The vertical singlet–triplet gap of chlorine nitrate, by partitioning

Chlorine nitrate, ClNO₃, has the SMILES ClO[N+](=O)[O-], whose order numbers its heavy atoms. It is held planar, with these (y, z) in Å: Cl1 (0.04, −2.03), O2 (0.85, −0.55), N3 (−0.12, 0.61), O4 (0.51, 1.63), O5 (−1.28, 0.35). Ĥ is the Coulomb Hamiltonian of 30 electrons (18 more are frozen) in 16 orbitals: 9a′² 10a′² 11a′² 12a′² 13a′² 14a′² 2a″² 15a′² 16a′² 3a″² 17a′² 18a′² 4a″² 19a′² 5a″² of Hartree–Fock (RHF) in cc-pVDZ, and the lowest of the 5 virtual combinations closest to the STO-3G space. Its rounded integrals define a finite-basis problem, not the continuum one. Energies are in mEh, with totals counted from E(RHF) = −738.293 Eh. The Fock levels are 9a′ −1702 (45% on N3), 10a′ −1500 (35% on N3), 11a′ −1451 (66% on O2), 12a′ −1113 (71% on Cl1), 13a′ −932 (31% on O5), 14a′ −833, 2a″ −804 (50% on N3), 15a′ −793 (43% on O4), 16a′ −658 (50% on O2), 3a″ −645 (63% on O2), 17a′ −566 (49% on O4), 18a′ −548 (65% on O5), 4a″ −518 (49% on O5), 19a′ −493 (71% on Cl1), 5a″ −480 (72% on Cl1) and 6a″ 112 (47% on N3). Percentages are uncertified weights of orbitals on atoms and, below, of vectors in excitations i → a of the RHF determinant (only the largest are listed). The active orbitals are then relaxed to minimize the mean energy of the two states below (CASSCF), and keep their names.

Bound G = E(triplet) − E(singlet) between the lowest states of each spin in these orbitals (labels in Cs), from growing sets of perturbatively selected configurations. Bounds are rounded outwards. Widths are taken from the printed bounds; other table entries, intermediate steps and diagnostics use unrounded values.

As an exception, the bounds on G come from the printed bounds on the two energies. The Ritz bound U is rounded up.

Each set starts from the heaviest configuration in its spin's lowest state, as found by an untimed diagonalization. The kept configurations give a Ritz bound U, with residual r. Replacing Ĥ's block among the others by anything smaller gives a lower bound, as a small Schur complement. Two choices are a flat floor q, and a scaled diagonal U + κ(D − U), with D each configuration's mean energy. The best q and κ are found from that whole block, and proved by Cholesky factorizations. For small r, the scaled bound is usually about U − e₂/κ, where e₂ = Σr²/(D − U) is the second-order correction.

The singlet (81 ¹A′ states) starts from RHF's occupations. Its largest second-order terms are 31.4 (4a″² → 6a″²), 11.5 (2a″² → 6a″²) and 4.77 (2a″ → 6a″). With a residual norm of 219.28 and q = 326, the flat bound is 173.76 − √(152.24² + 219.28²) ≈ −93.2.
kept | ms | U | ‖r‖ | q | flat bound | e₂ | κ | scaled bound | state that limits κ
1 | 5 | 21.6 | 219 | 326 | −93.2 | 59.7 | 0.45 | −80.1 | 25% 17a′ 18a′ → 6a″²
3 | 3 | −14.9 | 128 | 329 | −59.1 | 20.7 | 0.47 | −57.4 | 24% 17a′ 18a′ → 6a″²
6 | 3 | −33.3 | 70.4 | 331 | −47.5 | 4.16 | 0.48 | −42.2 | 24% 17a′ 18a′ → 6a″²
12 | 3 | −36.4 | 38.3 | 338 | −41.1 | 0.914 | 0.49 | −38.5 | 24% 17a′ 18a′ → 6a″²
22 | 3 | −37.18 | 16.4 | 415 | −37.82 | 0.156 | 0.54 | −37.49 | 14% 18a′ 19a′ → 6a″²
36 | 4 | −37.307 | 8.54 | 559 | −37.440 | 0.0395 | 0.62 | −37.375 | 20% 16a′ 19a′ → 6a″²
With 22 kept, the scaled bound is 0.14 under the uncertified −37.348, and the flat one 0.47. Plain U − e₂ is no bound: with 3 kept it gives −35.6, above that −37.348.

The triplet (65 ³A′ states) starts from 4a″ → 6a″. Its largest second-order terms are 19.6 (5a″ → 6a″), 6.19 (2a″ 4a″ → 6a″²) and 2.54 (3a″ 4a″ → 6a″²). With a residual norm of 101.91 and q = 323, the flat bound is 230.99 − √(92.01² + 101.91²) ≈ 93.6.
kept | ms | U | ‖r‖ | q | flat bound | e₂ | κ | scaled bound | state that limits κ
1 | 3 | 139.0 | 102 | 323 | 93.6 | 30.1 | 0.41 | 87.7 | 49% 17a′ 18a′ → 6a″²
3 | 3 | 114.9 | 61.5 | 341 | 98.2 | 5.60 | 0.44 | 101.9 | 48% 17a′ 18a′ → 6a″²
5 | 3 | 109.7 | 33.7 | 341 | 104.7 | 1.14 | 0.44 | 107.0 | 48% 17a′ 18a′ → 6a″²
11 | 3 | 108.43 | 9.03 | 341 | 108.07 | 0.0523 | 0.44 | 108.30 | 47% 17a′ 18a′ → 6a″²
18 | 3 | 108.388 | 3.59 | 374 | 108.335 | 0.00958 | 0.50 | 108.366 | 40% 17a′ 18a′ → 6a″²
29 | 3 | 108.380 | 2.13 | 390 | 108.361 | 0.00284 | 0.55 | 108.373 | 45% 17a′ 18a′ → 6a″²
Plain U − e₂ is no bound: with 1 kept it gives 108.9, above the uncertified 108.377. Ignoring the signs outside the kept 18, as Gershgorin's discs do, would cut κ from 0.50 to 0.10.

Factorizations show that no other symmetry of either spin in this space falls below its bound. Row by row, with the better lower bound, G lies in [72.0, 219.1], [116.8, 172.3], [140.3, 151.9], [144.70, 146.93], [145.546, 145.878] and [145.680, 145.755]. The last is [3.9641, 3.9662] eV, with a width of 0.051% of the uncertified |G| = 145.7 mEh. In this space the singlet is lower, as row 1 is the first to show.

Varying N3–O5 (moving its two sides rigidly), with new orbitals and about 45% kept:
N3–O5 | singlet | energy | triplet | energy | G
1.19 Å | ¹A′, 91% RHF's occupations | [−37.375, −37.307] | ³A′, 90% 4a″ → 6a″ | [108.373, 108.380] | [145.680, 145.755]
1.40 Å | ¹A′, 92% RHF's occupations | [13.14, 13.38] | ³A″, 61% 17a′ → 6a″ | [148.9, 150.5] | [135.52, 137.36]
1.60 Å | ¹A′, 92% RHF's occupations | [54.96, 55.40] | ³A″, 54% 17a′ → 6a″ | [171.6, 174.0] | [116.20, 119.04]
1.90 Å | ¹A′, 93% RHF's occupations | [78.89, 79.65] | ³A″, 34% 17a′ → 6a″ | [182.1, 185.4] | [102.45, 106.51]

So G falls at each step from 1.19 Å to 1.90 Å.